Stark shift of trifluoromethyl thiocyanate at 5 kV/cm

Treat trifluoromethyl thiocyanate (SMILES N#CSC(F)(F)F) as a rigid rotor with principal axes a, b and c, ignoring nuclear spin. Its calculated dipole (B3LYP/def2-SVPD) is 1.94 D along the a axis and 1.89 D along the b axis. With no angular momentum about the field, a state is a function of the field's direction n = (x, y, z) in the frame (a, b, c). In GHz, with its rounded rotational constants, a coupling of 0.5034 per D·kV/cm and L = −i n×∇ on the unit sphere,

H = 3.98 L_x² + 1.62 L_y² + 1.44 L_z² − 4.88x − 4.76y.

Bound its lowest eigenvalue E, and how well 5 kV/cm orients the dipole. All claims are about this model, not about experiment.

Bounds, including derived ones and any figure marked "at least", are rounded outwards (lower ones down, upper ones up), and the field term's minimum is rounded down. Gaps and percentages come from the printed bounds.

The field term alone gives E ≥ −6.81704. To use the kinetic energy, take Barta's bound E ≥ min Hψ/ψ with ψ = exp(k·n). The linear part of this local energy is (3.06k_x − 4.88)x + (5.42k_y − 4.76)y, when k_z = 0, and the rest is −3.98(n×k)_x² − 1.62(n×k)_y² − 1.44(n×k)_z². Cancelling the linear part, with k ≈ (1.59, 0.878, 0), proves E ≥ −7.19, worse than before. The better choice k = (0.8, 0.55, 0) has

Hψ/ψ ≈ −2.432x − 1.779y − 0.4356x² + 1.2672xy − 0.9216y² − 2.2408z².

Add 2.241(x² + y² + z² − 1), which is zero, and complete the squares:

1.805(x + 0.3509y − 0.6735)² + 1.097(y − 0.4218)² + 0.00025z² − 3.2552.

Done in exact fractions, this gives E ≥ −3.256.

From above, k = (1.05, 0.68, 0) has |⟨n⟩| = coth 2|k| − 1/(2|k|) = 0.613822, with |k| = 1.25096, and energy (0.613822/1.25096)(1.53·1.05² + 2.71·0.68² − 4.88·1.05 − 4.76·0.68). Hence E ≤ −2.659.

For a convergent ladder, keep the spherical harmonics up to J, and within the rest replace the field term by its minimum, about −6.81704. That lowers H and leaves only shell J + 1 coupled; higher shells lie above 1.44(J + 2)(J + 3) − 6.81704. At J = 0 the coupled levels solve E = −4.88²/[3(−3.757 − E)] − 4.76²/[3(−1.397 − E)], the rest of shell 1 lies at −1.217, and the bound is the least of all these.

J | lower | Ritz (upper) | gap/|E| | time
0 | −5.8 | 0 | 216% | 7 ms
1 | −2.96 | −2.41 | 20% | 10 ms
2 | −2.688 | −2.674 | 0.52% | 8 ms
3 | −2.68423 | −2.68407 | 0.0060% | 7 ms
4 | −2.6841942 | −2.6841933 | 3.4×10⁻⁵% | 7 ms
5 | −2.6841941 | −2.6841940 | 3.7×10⁻⁶% | 10 ms

So the exponentials miss E by 21% from below and 0.94% from above, and the ladder passes them at J = 1 and J = 2. Second-order perturbation theory, −(4.88²/3.06 + 4.76²/5.42)/3 = −3.99, is too low by at least 1.3. Harmonic libration about the field, with quanta 4.431 and 6.146, gives half their sum less 6.81704, or −1.529, too high by at least 1.1. Taken alone, the dipole along a gives [−1.8422, −1.8421] and the dipole along b gives [−1.2093, −1.2092]; their sum is too low by at least 0.36.

E is concave in the field, and its slope against the relative field is −√(4.88² + 4.76²)⟨cos⟩, for the angle between dipole and field. At 4.95 and 5.05 kV/cm it is at least −2.64297 and −2.72556, against at most −2.68419 midway. So (−2.64297 + 2.68419)/0.01 ≤ √(4.88² + 4.76²)⟨cos⟩ ≤ (−2.68419 + 2.72556)/0.01, and for trifluoromethyl thiocyanate ⟨cos⟩ lies in [0.6046, 0.6069]. The last Ritz state has ⟨n⟩ = (0.517, 0.338, 0), uncertified, for a dipole along (0.716, 0.698, 0). The next eigenvalue of this H, 3.06 above E without a field, lies in [2.593774, 2.593775] by the last row's matrices, which is 5.27796 to 5.27797 above it.

Gaps and ratios use the printed bounds unless stated. Intermediate decimals and uncertified values are each rounded from full precision. The comparisons with E use the table's best bounds, which are tighter than the worked exponentials'.